Choosing N-representability conditions beyond P, Q and G: 6 electrons in 6 orbitals of vinyl chloride with its C2–Cl bond stretched to 4.50 Å

Vinyl chloride (C₂H₃Cl, SMILES C=CCl, with its heavy atoms numbered from the left), with its C2–Cl bond stretched from 1.72 to 4.50 Å. Bond lengths in Å: C1–C2 1.32; C2–H6 1.08. We keep 6 electrons in 6 localized RHF/cc-pVDZ orbitals, and freeze the other 26. Filled in the mean field: 1 = σ(C2–H6), 2 = π(C1–C2), 3 = σ(C2–Cl). Empty: 4 = σ*(C2–Cl), 5 = π*(C1–C2), 6 = σ*(C2–H6).

H = Σ h_pq E_pq + ½ Σ (pq|rs)(E_pq E_rs − δ_qr E_ps), where E_pq = a_p†a_q + b_p†b_q, and a and b annihilate up and down electrons. Our bounds are for this finite model, defined by these rounded integrals, with h_pq = h_qp, (pq|rs) = (qp|rs) = (rs|pq) and all others zero. Repulsion integrals under 8 were replaced by their mean field. All energies are in millihartree.
h11 = −2698, h22 = −2095, h33 = −1362, h44 = −2011, h55 = −1776, h66 = −1733, h13 = 20, h14 = 39, h16 = −206, h25 = 292, h34 = −401, h36 = −89, h46 = −59
(11|11) = 709, (11|22) = 397, (11|33) = 185, (11|44) = 445, (11|55) = 395, (11|66) = 639, (22|22) = 469, (22|33) = 169, (22|44) = 391, (22|55) = 470, (22|66) = 368, (33|33) = 381, (33|44) = 252, (33|55) = 167, (33|66) = 179, (44|44) = 489, (44|55) = 389, (44|66) = 409, (55|55) = 505, (55|66) = 365, (66|66) = 642
(12|12) = 25, (13|13) = 12, (14|14) = 43, (15|15) = 31, (16|16) = 150, (24|24) = 14, (25|25) = 138, (26|26) = 13, (34|34) = 114, (36|36) = 13, (45|45) = 15, (46|46) = 27, (56|56) = 17
(11|13) = −23, (11|14) = −28, (11|16) = 30, (11|25) = −125, (11|34) = 136, (11|36) = 52, (11|46) = −23, (22|14) = −13, (22|16) = 75, (22|25) = −18, (22|34) = 115, (22|36) = 16, (22|46) = −30, (33|13) = 10, (33|14) = 8, (33|16) = 21, (33|25) = −26, (33|34) = −81, (33|36) = −25, (33|46) = 15, (44|13) = 10, (44|14) = 8, (44|16) = 102, (44|25) = −93, (44|34) = 120, (44|36) = 15, (44|46) = −15, (55|14) = −9, (55|16) = 79, (55|25) = 15, (55|34) = 114, (55|36) = 17, (55|46) = −26, (66|13) = −25, (66|14) = −21, (66|16) = −22, (66|25) = −109, (66|34) = 120, (66|36) = 54, (66|46) = −23
(12|15) = −27, (12|26) = 16, (12|56) = −18, (13|14) = 20, (13|16) = 21, (13|46) = 11, (14|16) = 9, (14|46) = 28, (15|26) = −17, (15|56) = 21, (16|25) = −41, (16|34) = 38, (16|36) = −11, (24|45) = −12, (25|34) = −36, (25|36) = −10, (26|56) = −15, (34|36) = 24, (34|46) = −12

How cheaply can we bound the energy E of the lowest singlet to within 0.2? The variational 2-RDM (two-electron reduced density matrix) lower bound, or bootstrap, is a semidefinite program. Its unknowns are the one- and two-body moments (expectation values), and it minimizes ⟨H⟩ under conditions that the true state meets. The moments that it finds, the minimizer, need not be those of any state. They can be taken real, and averaged over spin rotations and the changes of orbitals' signs that leave H unchanged. We start with the sum rules ⟨N⟩ = 6, ⟨E_pq N⟩ = 6⟨E_pq⟩ and ⟨S²⟩ = 0, and with ⟨O†O⟩ ≥ 0 for every O that removes two electrons (the P condition), adds two (Q) or moves one (G). At each step we try further conditions, going on to larger ones, up to a limit, if none gains much. We shortlist them by their results, and from that list keep the cheapest that meets the target, or else the cheapest that gains at least three quarters as much as the best.

For orbital 1, say, α1 = a1†a1, β1 = b1†b1, α1′ = 1 − α1, n1 = E11, m1 = 2 − n1, S1 is its spin, and z1, s1 and d1 project on zero, single and double occupation. A configuration lists the number of electrons in each orbital. The upper bound comes from a trial state, here the lowest singlet eigenvector, at −7935.515. Its main configurations, with their weights rounded down, are 222000 61.9%, 221100 16.0%, 220200 11.4%, 202020 2.3%, 220101 1.8%, 221001 1.3%. Numbers are computed in floating point unless they are called proved. Proved bounds are rounded outwards. Unproved energies and gains can be off by 1 in their last digit, as we round them so that they add up. Working uses the printed numbers, an expectation value given without working uses the unrounded moments, and a 0 may be a small number rounded.

Step 1. P, Q and G give −7942.625, which leaves a gap of 7.110. We show a few of the moments, rounded, in units of 10⁻⁴. We mostly pick ones that differ a lot from the trial state's, or that a test below depends on.
moment | meaning | trial state | minimizer
d5 | π*(C1–C2) doubly occupied | 355 | 418
m1n5 | holes in σ(C2–H6) times electrons in π*(C1–C2) | 59 | 198
m2n5 | holes in π(C1–C2) times electrons in π*(C1–C2) | 1620 | 1850
m3n5 | holes in σ(C2–Cl) times electrons in π*(C1–C2) | 527 | 738
n4n5 | electrons in σ*(C2–Cl) times electrons in π*(C1–C2) | 489 | 718
E61² | a pair from σ(C2–H6) to σ*(C2–H6) | −1577 | −1784
E53E32 | electrons from σ(C2–Cl) to π*(C1–C2) and from π(C1–C2) to σ(C2–Cl) | 270 | 7
Against the trial state, the minimizer changes the terms of H that move no electrons by +7.40. Among the others, it saves most on moving a pair from σ(C2–H6) to σ*(C2–H6) (−3.10), then two electrons from π(C1–C2) and σ(C2–Cl) to σ*(C2–Cl) and π*(C1–C2) (−2.53), then a pair from π(C1–C2) to π*(C1–C2) (−2.19).

Erdahl's T1 condition is ⟨O†O + OO†⟩ ≥ 0 for any sum O of products of three annihilators. The three-body terms cancel. T2 is like T1, but for products of a creator followed by two annihilators. The negative eigenvalues of the whole T1 matrix, over spin orbitals, add up to −2781 in those units, with most weight on products of the orbitals 235 (15%), 146 (11%), 234 (8%) and 345 (7%). Those of T2 add up to −12945, led by 4†25 (5%), 5†34 (3%), 5†25 (3%) and 2†34 (3%).

To find the numbered tests, we scan thousands of simple inequalities at the minimizer, and pick a few that it breaks, favouring short ones with a large estimated gain. For contrast, we sometimes add one that it meets.

(1) This tests the amplitude for moving two electrons from π(C1–C2) and σ*(C2–Cl) to σ(C2–Cl) and π*(C1–C2) with the T1 operators u = a2b3a5, v = a2b2a4 and w = a3a5b5, writing (u,v) for ⟨u†v + vu†⟩.
(u,u) = ⟨α2β3α5 + α2′β3′α5′⟩ = ⟨½ n5 + ¼ m2m3 − ¼ m2n5 − ¼ m3n5 − ⅓ S2·S3 + ⅓ S2·S5 − ⅓ S3·S5⟩ = ½(1028) + ¼(605) − ¼(1850) − ¼(738) − ⅓(−40) + ⅓(−144) − ⅓(41) ≈ −30, which is already impossible
(v,v) = ⟨α2β2α4 + α2′β2′α4′⟩ = ⟨½ n4 + z2 − ½ m2n4⟩ = ½(4537) + 413 − ½(626) = 2368.5
(w,w) = ⟨α3α5β5 + α3′α5′β5′⟩ = ⟨½ m3 + d5 − ½ m3n5⟩ = ½(4870) + 418 − ½(738) = 2484
(u,v) = ⟨a5†b3†b2a4⟩ = ⟨⅓ E32E54 + ⅙ E52E34⟩ = ⅓(962) + ⅙(−581) ≈ 224
(u,w) = ⟨−a3†b5†b3a2⟩ = ⟨⅙ E52m3 − ⅓ E53E32⟩ = ⅙(1022) − ⅓(7) = 168
(v,w) = 0
For O = 13u − v − w, (O,O) = 169(−30) + 2368.5 + 2484 − 26(224) − 26(168) + 2(0) = −10409.5, which is impossible. The trial state gives 2983.

(2) An odd number of electrons in π(C1–C2), σ(C2–Cl) and π*(C1–C2) leaves a net spin. With Y = m2 + m3 − n5 − 1 and T = S2 − S3 + S5, Y + 2Tz is odd, so its square is at least 1, and averaging over rotations gives 3Y² + 4T² ≥ 3.
⟨Y²⟩ = ⟨1 − m2 − m3 + 3 n5 + 2 z2 + 2 z3 + 2 d5 + 2 m2m3 − 2 m2n5 − 2 m3n5⟩ = 10000 − 1037 − 4870 + 3(1028) + 2(413) + 2(1455) + 2(418) + 2(605) − 2(1850) − 2(738) = 7783
⟨T²⟩ = ⟨¾ s2 + ¾ s3 + ¾ s5 − 2 S2·S3 + 2 S2·S5 − 2 S3·S5⟩ = ¾(211) + ¾(1959) + ¾(193) − 2(−40) + 2(−144) − 2(41) ≈ 1482
⟨3Y² + 4T² − 3⟩ = 3(7783) + 4(1482) − 30000 = −723, which is impossible. The trial state gives 357.

(3) This tests the amplitude for moving an electron from π(C1–C2) to π*(C1–C2) with the T2 operators u = b5†a2a5, v = b3†a3a5 and w = b6†a1a5.
(u,u) = ⟨α2α5β5′ + α2′α5′β5⟩ = ⟨½ n5 − d5 + ⅔ S2·S5⟩ = ½(1028) − 418 + ⅔(−144) = 0
(v,v) = ⟨α3β3′α5 + α3′β3α5′⟩ = ⟨½ m3 − z3 + ⅔ S3·S5⟩ = ½(4870) − 1455 + ⅔(41) ≈ 1007
(w,w) = ⟨α1α5β6′ + α1′α5′β6⟩ = ⟨½ n5 − ¼ m1n5 + ¼ m1n6 − ¼ n5n6 + ⅓ S1·S5 + ⅓ S1·S6 + ⅓ S5·S6⟩ = ½(1028) − ¼(198) + ¼(493) − ¼(205) + ⅓(10) + ⅓(−46) + ⅓(−20) ≈ 518
(u,v) = ⟨−a3†b5†b3a2⟩ = ⟨⅙ E52m3 − ⅓ E53E32⟩ = ⅙(1022) − ⅓(7) = 168
(u,w) = ⟨−a2†b6†b5a1⟩ = ⟨−⅓ E21E65 − ⅙ E61E25⟩ = −⅓(460) − ⅙(−333) ≈ −98
(v,w) = ⟨−a3†b6†b3a1⟩ = ⟨⅙ E61m3 − ⅓ E63E31⟩ = ⅙(−666) − ⅓(−90) = −81
For O = 7u − v + w, (O,O) = 49(0) + 1007 + 518 − 14(168) + 14(−98) − 2(−81) = −2037, which is impossible. The trial state gives 632. Mixing in 2037/2669 ≈ 76% of the trial state would repair it, so alone it can close at most that much of the gap.

T2′ extends T2 by letting each of its two squares add its own single annihilators, on any of the same orbitals, to O. Braces limit O to some orbitals. Three sets in braces give the orbitals for each of O's three factors. Doublet or quartet limits O to that spin. We can ask that a few orbitals have a positive reduced density matrix, with only the electron numbers and spins that the other orbitals can complete. Its higher moments are new unknowns, shared with any other condition on those orbitals.
A condition's cost is its number of Lagrange multipliers: one for an equation or inequality, and r(r + 1)/2 for each spin block with r rows, which makes 2034 for P, Q and G. Its least eigenvalue is that of its matrix at the current minimizer, in the moments' units, with a row for each distinct product of operators. Its gain is the rise in the bound when we add it and solve again. A density matrix has a row for each allowed state. Higher moments are chosen to make the least eigenvalue as large as possible, even where kept conditions share them.
To search for good orbitals for a type of condition, we estimate the gains of many choices, solve with up to three of the most promising, and list the best. Other candidates may just take the orbitals of a numbered test. In all we solve with 15 conditions, and list 10.
condition | cost | least eigenvalue | gain
(3) alone | 1 | – | 0.384
(1) with any coefficients | 6 | −62 | 0.338
(3) with any coefficients | 6 | −40 | 0.410
(2) for every choice of orbitals | 60 | – | 0.089
density matrix of {2,3,5} | 105 | −5.9 | 0.793
T1 on {2,3}{3,5}{2,4,5} | 130 | −104 | 0.816
T1 on {1,3,4,6} | 220 | −53 | 1.317
T1 on {2,3,4,5} | 220 | −128 | 1.005
quartet T2 on {2,4,5,6}†{2,4,5}{3,4,5} | 300 | −98 | 1.157
T2′ on {2,4,5}†{5}{2,3,4} | 396 | −110 | 0.678
We keep T1 on {1,3,4,6}, and the gap falls to 5.793.

Step 2.
moment | meaning | trial state | minimizer
z2 | π(C1–C2) empty | 354 | 417
m1m2 | holes in σ(C2–H6) times holes in π(C1–C2) | 47 | 185
m1n5 | holes in σ(C2–H6) times electrons in π*(C1–C2) | 59 | 195
m2n5 | holes in π(C1–C2) times electrons in π*(C1–C2) | 1620 | 1830
E52 | an electron from π(C1–C2) to π*(C1–C2) | 1357 | 1388

The negative eigenvalues of T1 add up to −1991, led by 234 (11%), 245 (11%), 235 (11%) and 345 (7%). Those of T2 add up to −10262, led by 3†25 (5%), 4†25 (5%), 5†34 (4%) and 2†34 (4%).

(4) This tests the amplitude for moving an electron from π(C1–C2) to π*(C1–C2) with the T2 operators u = b2†a2a5, v = b1†a2a6 and w = b3†a2a3.
(u,u) = ⟨α2β2′α5 + α2′β2α5′⟩ = ⟨½ m2 − z2 + ⅔ S2·S5⟩ = 5
(v,v) = ⟨β1′α2α6 + β1α2′α6′⟩ = ⟨½ m2 − ¼ m1m2 + ¼ m1n6 − ¼ m2n6 + ⅓ S1·S2 + ⅓ S1·S6 + ⅓ S2·S6⟩ = 529
(w,w) = ⟨α2α3β3′ + α2′α3′β3⟩ = ⟨½ m3 − z3 + ⅔ S2·S3⟩ = 965
(u,v) = ⟨−a6†b2†b1a5⟩ = ⟨−⅓ E21E65 − ⅙ E61E25⟩ = −87
(u,w) = ⟨−a5†b3†b2a3⟩ = ⟨⅙ E52m3 − ⅓ E53E32⟩ = 173
(v,w) = ⟨−a6†b3†b1a3⟩ = ⟨⅙ E61m3 − ⅓ E63E31⟩ = −63
For O = 7u + v − w, (O,O) = 49(5) + 529 + 965 + 14(−87) − 14(173) − 2(−63) = −1775, which is impossible. The trial state gives 598.

(5) This tests the amplitude for moving a pair from π(C1–C2) to σ*(C2–Cl) with the T1 operators u = a2b2a5, v = b2a3a4 and w = a4b4a5.
(u,u) = ⟨α2β2α5 + α2′β2′α5′⟩ = ⟨½ n5 + z2 − ½ m2n5⟩ = 14
(v,v) = ⟨β2α3α4 + β2′α3′α4′⟩ = ⟨½ n4 + ¼ m2m3 − ¼ m2n4 − ¼ m3n4 − ⅓ S2·S3 − ⅓ S2·S4 + ⅓ S3·S4⟩ = 18
(w,w) = ⟨α4β4α5 + α4′β4′α5′⟩ = ⟨1 − n4 − ½ n5 + d4 + ½ n4n5⟩ = 6486
(u,v) = ⟨−a2†a5†a4a3⟩ = ⟨−⅙ E23E54 + ⅙ E53E24⟩ = 4
(u,w) = ⟨a4†b4†b2a2⟩ = ⟨½ E42²⟩ = −486
(v,w) = ⟨a5†b4†b2a3⟩ = ⟨⅓ E42E53 + ⅙ E52E43⟩ = 363
For O = 10u − 8v + w, (O,O) = 100(14) + 64(18) + 6486 − 160(4) + 20(−486) − 16(363) = −7130, which is impossible. The trial state gives 4727.

A triangle inequality says that the probabilities of an occupation pattern on three spin orbitals and of its opposite have a nonnegative sum. The Brillouin conditions are ⟨[H, E_pq]⟩ = 0, which holds in any eigenstate.
We solve with 29 conditions, and list 12. From a long list like this one we also drop some at random, but never the best of all.
condition | cost | least eigenvalue | gain
(5) with any coefficients | 6 | −45 | 0.386
(4) with any coefficients | 6 | −36 | 0.307
Brillouin conditions | 15 | – | 0.000
T1 on {2,4}{2,3,5}{2,3,5} | 130 | −95 | 0.705
T2 on {1,2,3}†{2}{3,5,6} | 216 | −37 | 0.318
T1 on {2,3,4,5} | 220 | −95 | 0.854
quartet T2 on {2,4,5,6}†{2,4,5}{3,4,5} | 300 | −88 | 0.976
T2′ on {1,3,4,6}†{2,5}{2,5} | 416 | −91 | 0.806
all triangle inequalities | 440 | 2.1 | 0.000
T1 on {1,2,4,5,6} | 875 | −48 | 2.096
quartet T2 on {1,2,4,6}†{1,2,5}{3,4,5,6} | 990 | −73 | 1.800
T1 on {2,3,5}{2,4,5}{1,2,3,5,6} | 1171 | −112 | 2.065
We keep T1 on {1,2,4,5,6}, and the gap falls to 3.697.

Step 3.
moment | meaning | trial state | minimizer
m2 | holes in π(C1–C2) | 921 | 1036
m1m2 | holes in σ(C2–H6) times holes in π(C1–C2) | 47 | 146
m2n5 | holes in π(C1–C2) times electrons in π*(C1–C2) | 1620 | 1758
E23E53 | electrons from σ(C2–Cl) to π(C1–C2) and from σ(C2–Cl) to π*(C1–C2) | 7 | −82
E52E43 | electrons from π(C1–C2) to π*(C1–C2) and from σ(C2–Cl) to σ*(C2–Cl) | 1009 | 1388

The negative eigenvalues of T1 add up to −1297, led by 234 (17%), 235 (14%), 245 (14%) and 156 (8%). Those of T2 add up to −6535, led by 3†25 (7%), 4†25 (5%), 2†23 (5%) and 5†35 (4%).

(6) This tests the amplitude for moving an electron from π(C1–C2) to π*(C1–C2) with the T2 operators u = b5†a3a5, v = b3†a2a5, w = b2†a3a5 and x = b5†a2a4.
(u,u) = ⟨α3α5β5′ + α3′α5′β5⟩ = ⟨½ n5 − d5 + ⅔ S3·S5⟩ = 148
(v,v) = ⟨α2β3′α5 + α2′β3α5′⟩ = ⟨½ m2 − ¼ m2m3 − ¼ m2n5 + ¼ m3n5 + ⅓ S2·S3 + ⅓ S2·S5 + ⅓ S3·S5⟩ = 25
(w,w) = ⟨β2′α3α5 + β2α3′α5′⟩ = ⟨½ m3 − ¼ m2m3 + ¼ m2n5 − ¼ m3n5 + ⅓ S2·S3 + ⅓ S2·S5 + ⅓ S3·S5⟩ = 2557
(x,x) = ⟨α2α4β5′ + α2′α4′β5⟩ = ⟨½ n4 − ¼ m2n4 + ¼ m2n5 − ¼ n4n5 + ⅓ S2·S4 + ⅓ S2·S5 + ⅓ S4·S5⟩ = 2374
(u,v) = ⟨−a2†b5†b3a3⟩ = ⟨−½ E23E53⟩ = 41
(u,w) = ⟨b5†b2α3′ − b5†b2α5⟩ = ⟨−½ E52n5 + ⅓ E52m3 − ⅙ E53E32⟩ = 526
(u,x) = ⟨a3†a5†a4a2⟩ = ⟨⅙ E32E54 − ⅙ E52E34⟩ = 270
(v,w) = ⟨−a3†b3†b2a2⟩ = ⟨−½ E32²⟩ = −127
(v,x) = ⟨−a5†b5†b3a4⟩ = ⟨−½ E53E54⟩ = −66
(w,x) = 0
For O = 9u − 8v − 2w − x, (O,O) = 81(148) + 64(25) + 4(2557) + 2374 − 144(41) − 36(526) − 18(270) + 32(−127) + 16(−66) + 4(0) = −8630, which is impossible. The trial state gives 3812. So alone it can close at most 8630/12442 ≈ 69% of the gap.

(7) This tests the amplitude for moving an electron from σ(C2–Cl) to σ*(C2–Cl) with the T1 operators u = a2b4a5, v = a2b3a5, w = a2a3b5 and x = a2b2a4.
(u,u) = ⟨α2β4α5 + α2′β4′α5′⟩ = ⟨½ m2 − ¼ m2n4 − ¼ m2n5 + ¼ n4n5 − ⅓ S2·S4 + ⅓ S2·S5 − ⅓ S4·S5⟩ = 19
(v,v) = ⟨α2β3α5 + α2′β3′α5′⟩ = ⟨½ n5 + ¼ m2m3 − ¼ m2n5 − ¼ m3n5 − ⅓ S2·S3 + ⅓ S2·S5 − ⅓ S3·S5⟩ = 17
(w,w) = ⟨α2α3β5 + α2′α3′β5′⟩ = ⟨½ n5 + ¼ m2m3 − ¼ m2n5 − ¼ m3n5 + ⅓ S2·S3 − ⅓ S2·S5 − ⅓ S3·S5⟩ = 73
(x,x) = ⟨α2β2α4 + α2′β2′α4′⟩ = ⟨½ n4 + z2 − ½ m2n4⟩ = 2377
(u,v) = ⟨−b4†b3α2′ + b4†b3α5⟩ = ⟨−⅓ E43m2 + ⅓ E43n5 + ⅙ E42E23 + ⅙ E53E45⟩ = −7
(u,w) = ⟨−a5†b4†b5a3⟩ = ⟨−⅙ E43n5 − ⅓ E53E45⟩ = −50
(u,x) = ⟨a5†b4†b2a4⟩ = ⟨⅙ E52n4 + ⅓ E42E54⟩ = 162
(v,w) = ⟨−a3†b5†b3a5⟩ = ⟨⅔ S3·S5⟩ = 29
(v,x) = ⟨a5†b3†b2a4⟩ = ⟨⅓ E32E54 + ⅙ E52E34⟩ = 224
(w,x) = ⟨−a3†b5†b2a4⟩ = ⟨−⅙ E32E54 − ⅓ E52E34⟩ = 46
For O = 8u + 5v + 3w − x, (O,O) = 64(19) + 25(17) + 9(73) + 2377 + 80(−7) + 48(−50) − 16(162) + 30(29) − 10(224) − 6(46) = −2523, which is impossible. The trial state gives 1756.

We solve with 14 conditions, and list 9.
condition | cost | least eigenvalue | gain
(6) alone | 1 | – | 0.156
(7) with any coefficients | 10 | −25 | 0.145
density matrix of {2,3,4,5} | 860 | −4.0 | 0.858
T1 on {1,2,3,4,5} | 875 | −93 | 0.703
T2′ on {2,3,4}†{2,5}{2,3,4,5} | 1110 | −137 | 0.378
T1 on {2,5}{1,3,4,5}{2,3,4,6} | 1126 | −103 | 1.099
T1 on {2,3,5}{2,4,5}{1,2,3,5,6} | 1171 | −103 | 0.854
quartet T2 on {1,2,3,5}†{1,4,5}{2,3,4,5,6} | 1176 | −92 | 1.196
T2 on {2,3,4,5}†{2,5}{2,3,4} | 1200 | −147 | 0.421
We keep T1 on {2,5}{1,3,4,5}{2,3,4,6}, and the gap falls to 2.598.

Step 4.
moment | meaning | trial state | minimizer
z1 | σ(C2–H6) empty | 73 | 86
m2m3 | holes in π(C1–C2) times holes in σ(C2–Cl) | 522 | 270
m3n5 | holes in σ(C2–Cl) times electrons in π*(C1–C2) | 527 | 283
E52 | an electron from π(C1–C2) to π*(C1–C2) | 1357 | 1375
E21E65 | electrons from σ(C2–H6) to π(C1–C2) and from π*(C1–C2) to σ*(C2–H6) | 335 | 404
Against the trial state, the minimizer changes the terms of H that move no electrons by +1.48. Among the others, it saves most on moving an electron from π(C1–C2) to π*(C1–C2) (−2.11), then two electrons from σ(C2–H6) and π(C1–C2) to π*(C1–C2) and σ*(C2–H6) (−1.02), then two electrons from π(C1–C2) and σ(C2–Cl) to σ*(C2–Cl) and π*(C1–C2) (−0.78).

The negative eigenvalues of T1 add up to −228, led by 235 (14%), 245 (13%), 156 (9%) and 136 (8%). Those of T2 add up to −1555, led by 4†25 (5%), 3†25 (5%), 4†34 (5%) and 3†34 (4%).

(8) W = 3 S1·S6 − 5 S1·S4 vanishes unless σ(C2–H6) has an unpaired electron. If only orbital 6 has one too, W ≥ −9/4, and if only 4 has, W ≥ −5/4. If both have, W is −½ in the quartet and −3 or 4 in the doublets. So W ≥ −3 s1.
⟨3 s1 + 3 S1·S6 − 5 S1·S4⟩ = 3(101) + 3(−47) − 5(18) = 72, so it holds. The trial state gives 140.

(9) This tests the amplitude for moving two electrons from σ(C2–H6) and π*(C1–C2) to π(C1–C2) and σ*(C2–H6) with the T2 operators u = b1†a1a6, v = b2†a1a5, w = b1†a3a6 and x = b4†a1a4.
(u,u) = ⟨α1β1′α6 + α1′β1α6′⟩ = ⟨½ m1 − z1 + ⅔ S1·S6⟩ = 19
(v,v) = ⟨α1β2′α5 + α1′β2α5′⟩ = ⟨½ m1 − ¼ m1m2 − ¼ m1n5 + ¼ m2n5 + ⅓ S1·S2 + ⅓ S1·S5 + ⅓ S2·S5⟩ = 460
(w,w) = ⟨β1′α3α6 + β1α3′α6′⟩ = ⟨½ m3 − ¼ m1m3 + ¼ m1n6 − ¼ m3n6 + ⅓ S1·S3 + ⅓ S1·S6 + ⅓ S3·S6⟩ = 2225
(x,x) = ⟨α1α4β4′ + α1′α4′β4⟩ = ⟨½ n4 − d4 + ⅔ S1·S4⟩ = 999
(u,v) = ⟨−a6†b2†b1a5⟩ = ⟨−⅓ E21E65 − ⅙ E61E25⟩ = −78
(u,w) = ⟨−a3†a1 + a3†a1β1′ + a3†a1α6⟩ = ⟨−½ E31 + ½ E31m1 + ⅙ E31n6 − ⅙ E61E36⟩ = 137
(u,x) = ⟨−a6†b4†b1a4⟩ = ⟨−⅙ E61n4 − ⅓ E41E64⟩ = 58
(v,w) = 0
(v,x) = ⟨−a5†b4†b2a4⟩ = ⟨−⅙ E52n4 − ⅓ E42E54⟩ = −75
(w,x) = 0
For O = 17u + 3v − w − x, (O,O) = 289(19) + 9(460) + 2225 + 999 + 102(−78) − 34(137) − 34(58) − 6(0) − 6(−75) + 2(0) = −1281, which is impossible. The trial state gives 2655.

We solve with 21 conditions, and list 12.
condition | cost | least eigenvalue | gain
(9) with any coefficients | 10 | −4.2 | 0.038
density matrix of {1,4,6} | 105 | −0.30 | 0.015
T2 on {2,4,5}†{2,5}{4,5} | 276 | −4.5 | 0.004
all triangle inequalities | 440 | 6.5 | 0.000
T2 on {1,2,4}†{1,3}{4,5,6} | 837 | −6.1 | 0.089
density matrix of {1,3,4,6} | 860 | −0.38 | 0.435
T1 on {2,5}{1,3,4,5,6}{1,3,4,5,6} | 1171 | −12 | 0.344
quartet T2 on {1,2,3,5}†{1,4,5}{2,3,4,5,6} | 1176 | −12 | 0.384
density matrices of {1,3,4,6} and {2,3,4,5} | 1720 | −0.77 | 0.661
quartet T2 on {1,2,3,4,5,6}†{1,3,5,6}{2,3,5,6} | 1830 | −21 | 0.431
all of T1 | 2695 | −28 | 0.814
T2′ on {1,2,5,6} | 2928 | −7.3 | 0.047
We keep the density matrices of {1,3,4,6} and {2,3,4,5}, and the gap falls to 1.937.

Step 5.
moment | meaning | trial state | minimizer
m1m2 | holes in σ(C2–H6) times holes in π(C1–C2) | 47 | 98
S2·S3 | spin correlation of π(C1–C2) and σ(C2–Cl) | −34 | −47
S3·S4 | spin correlation of σ(C2–Cl) and σ*(C2–Cl) | −1351 | −1314
E52 | an electron from π(C1–C2) to π*(C1–C2) | 1357 | 1368
E51E62 | electrons from σ(C2–H6) to π*(C1–C2) and from π(C1–C2) to σ*(C2–H6) | 404 | 527

The negative eigenvalues of T1 add up to −99, led by 156 (14%), 245 (14%), 256 (9%) and 136 (8%). Those of T2 add up to −934, led by 5†25 (5%), 3†34 (4%), 4†34 (4%) and 2†25 (3%).

We solve with 9 conditions, and list 5.
condition | cost | least eigenvalue | gain
all triangle inequalities | 440 | 5.1 | 0.000
density matrix of {1,2,5,6} | 860 | −0.47 | 0.699
T1 on {1,2,3,5,6} | 875 | −4.8 | 0.040
all of T1 | 2695 | −13 | 0.445
quartet T2 on {1,2,4,5,6}†{1,3,4,5,6}{2,3,4,5,6} | 2850 | −14 | 0.608
We keep the density matrix of {1,2,5,6}, and the gap falls to 1.238.

Step 6.
moment | meaning | trial state | minimizer
m3 | holes in σ(C2–Cl) | 4900 | 4835
m2m3 | holes in π(C1–C2) times holes in σ(C2–Cl) | 522 | 458
S3·S4 | spin correlation of σ(C2–Cl) and σ*(C2–Cl) | −1351 | −1323
E52 | an electron from π(C1–C2) to π*(C1–C2) | 1357 | 1367
E52E43 | electrons from π(C1–C2) to π*(C1–C2) and from σ(C2–Cl) to σ*(C2–Cl) | 1009 | 1125

The negative eigenvalues of T1 add up to −94, led by 245 (18%), 136 (14%), 134 (13%) and 235 (10%). Those of T2 add up to −654, led by 3†25 (6%), 3†34 (6%), 5†25 (5%) and 4†34 (5%).

We solve with 12 conditions, and list 9.
condition | cost | least eigenvalue | gain
Brillouin conditions | 15 | – | 0.002
density matrices of {1,2,3}, {1,2,4}, {1,3,5} and {1,4,5} | 420 | 0.38 | 0.000
density matrix of {1,2,3,4} | 860 | −0.18 | 0.335
all of T1 | 2695 | −15 | 0.120
quartet T2 on {1,2,4,5,6}†{1,3,4,5,6}{2,3,4,5,6} | 2850 | −11 | 0.142
quartet T2 on {1,2,3,4,5}†{1,3,4,5,6}{2,3,4,5,6} | 2850 | −10 | 0.129
T2′ on {1,2,3,4,5,6}†{1,3}{1,2,3,4,6} | 6789 | −26 | 0.342
T2 on {1,2,3,4,5,6}†{3,5,6}{1,2,3,4,5} | 14874 | −23 | 0.426
T2′ on {1,2,4,5,6}†{1,3,4,6}{1,2,3,4,5,6} | 17363 | −27 | 0.504
We keep T2 on {1,2,3,4,5,6}†{3,5,6}{1,2,3,4,5}, and the gap falls to 0.812.

We stop here, as the conditions have grown too costly.

These six additions cost 19675, and fall short of the target. Leaving out each addition in turn would lose 0.000, 0.010, 0.013, 0.374, 0.312 and 0.426. For comparison, P, Q and G would leave 1.784 with all of T1 at a cost of 2695, or 0.337 with all of T2′ at a cost of 30201.

For the conditions that we kept, the Lagrange multipliers write H as a constant plus terms with nonnegative expectation values (a sum-of-squares certificate, too long to print). Rounding them and the trial state, checking in exact arithmetic and rounding the result outwards proves −7936.327 ≤ E ≤ −7935.514.
Evaluating the certificate in the trial state shows where the remaining gap is, rounded so as to add up: 0.013 in P, 0.015 in Q, 0.308 in G, 0.013 in T1 on {1,2,4,5,6}, 0.027 in T1 on {2,5}{1,3,4,5}{2,3,4,6}, 0.113 in the density matrices of {1,3,4,6} and {2,3,4,5}, 0.094 in the density matrix of {1,2,5,6} and 0.229 in T2 on {1,2,3,4,5,6}†{3,5,6}{1,2,3,4,5}. The other condition has under 0.001.